Resonant atoms and molecules on the stacked triangular lattice at filling 2

Each site of the infinite stacked triangular lattice (triangular layers directly above one another) holds any number of atoms a and molecules b, with n = n_a + 2n_b. A site has 6 in-plane bonds and 2 interlayer bonds.
H = −Σ_in-plane K_ij − ¼ Σ_interlayer K_ij + Σ u_i, with K_ij = a_i†a_j + ½b_i†b_j + h.c. and u = 30n(n − 1) − 30n_b − 15(b†a² + h.c.).
Bound e, the lowest energy per site at mean density ⟨n⟩ = 2.

Bounds and percentage ranges are rounded outwards (lower ends down, upper ends up). Gaps and other percentages come from the printed numbers.

Anderson's bound writes H as a sum of overlapping cluster Hamiltonians h, each at least its lowest level. A chemical potential handles the density: replacing u by v = u − 23n shifts e by −46. Each h conserves N = Σ n, so small N can be diagonalized (levels at or near the minimum are rounded down, to certified floors). For the tail of large N, h is bounded by a sum of one-site floors, since ±K_ij ≤ n_i + n_j, and b†a² + h.c. ≤ 4n_b + ¼n_a(n_a − 1) gives u ≥ −(285/4)n + (105/4)n².
An in-plane bond has h = −K₁₂ + (2/13)(v₁ + v₂). For N = 0…6 the lowest levels are 0, −4.538, −7.612, −8.354, −8.4163, 2.971, 16.363. For whole n the floor is (105/26)n² − 15.5n ≥ 13n − 642/13 on each end, so h ≥ 13N − 1284/13, which is at least −7.7693 from N = 7 on.
An interlayer bond has 1/4 times the h of an in-plane bond.
So e ≥ 46 + 3 × (−8.4163) − 2.1041 ≥ 18.647.

Trial states bound e from above. The best Gutzwiller product of one-site states that was found has n = 2. On-site energy 19.0192 and hopping 0 give e ≤ 19.020. Products of clusters of 2 sites, holding 1/6 of the in-plane bonds, give 19.011. Those of 3 sites, holding 1/3 of the in-plane bonds, give 19.003. A pair gas starts from n = 2 everywhere, each site in its lowest state, with energy 19.019. Exciting a bond to the normalized first-order correction to its two sites costs Δ = 98.70, with matrix element τ = 1.278 and 0.3194 on in-plane and interlayer bonds. Let ψ be the square root of a distribution that excites disjoint bonds with weight y² each, y = 0.013 and 0.0032. As ψ ≥ 0 and no off-diagonal element of H is positive, other hops can be dropped, and a bond that is excited with probability w adds at most w(Δ − 2τ/y). The monomer–dimer recursion gives w ≥ 0.0001686 and 0.00001021. With 3 and 1 bonds per site that adds at most −0.050, so e ≤ 18.969.

In the table, a cluster's bonds first have equal weights within a class, each with its share of its ends. Then each u, n and bond gets its own weight. The chemical potential is optimized for every entry. Sectors up to the listed N (lower for a row's smaller clusters) are certified one by one, on symmetric states, which hold the lowest level by Perron–Frobenius. An asterisk means that the tail's floor is reached, so a higher N could do better. Gaps from the reweighted bounds to 18.969 are relative to T = 0.101, the size of the retained hopping energy in the pair gas.
clusters | sites | N ≤ | states in the largest sector | e ≥ (equal) | e ≥ (reweighted) | gap | seconds
bonds | 2, 2 | 18 | 195 | 18.647 | 18.647 | 319% | 0.3
pairs of adjacent bonds of one class | 3, 3 | 14 | 1124 | 18.771 | 18.815* | 152% | 1
triangles + interlayer bonds | 3, 2 | 11 | 164 | 18.812 | 18.814 | 153% | 0.1
two triangles on one bond + interlayer bonds | 4, 2 | 18 | 14389 | 18.850 | 18.870 | 98% | 6

Once averaged over the lattice's symmetries, a state has the same ⟨n⟩, ⟨u⟩ and ⟨K⟩ throughout each class, and reweighting exploits that. The optimum of the equally weighted two triangles on one bond + interlayer bonds has these uncertified averages:
part | averages | its best share of the class's u or K
α: 2 sites of degree 2 | ⟨n⟩ = 2.00, ⟨u⟩ = 19.24 | 0.12
β: 2 sites of degree 3 | ⟨n⟩ = 2.00, ⟨u⟩ = 19.15 | 0.76
4 in-plane bonds α–β | ⟨K⟩ = 0.10 | 0.69
1 in-plane bond β–β | ⟨K⟩ = 0.09 | 0.31
γ: 2 sites of degree 1 | ⟨n⟩ = 2.00, ⟨u⟩ = 19.42 | 0.12
1 interlayer bond γ–γ | ⟨K⟩ = 0.24 | 1.00
After reweighting, ⟨u⟩ = 19.15 to 19.19 on sites, ⟨K⟩ = 0.09 on in-plane bonds and ⟨K⟩ = 0.15 on interlayer bonds. Leaving the weights of n, of u or of the bonds unoptimized gives 18.859, 18.854 or 18.864. With all weights free, also making equivalent sites agree on every P(n) up to n = 5 gives 18.874. Thus 18.874 ≤ e ≤ 18.969, and the Gutzwiller bound is too high by 50% to 145% of T.

With the hopping scaled by s, using reweighted pairs of adjacent bonds of one class (the Gutzwiller bound stays at 19.02):
s | e ≥
1/4 | 19.007
1/2 | 18.970
3/4 | 18.907
5/4 | 18.692
3/2 | 18.528
2 | 18.059
As e is concave in s, the true hopping energy at s = 1 is at least (18.528 − 18.969)/0.5 = −0.882 and at most (18.969 − 19.007)/0.75 < −0.050.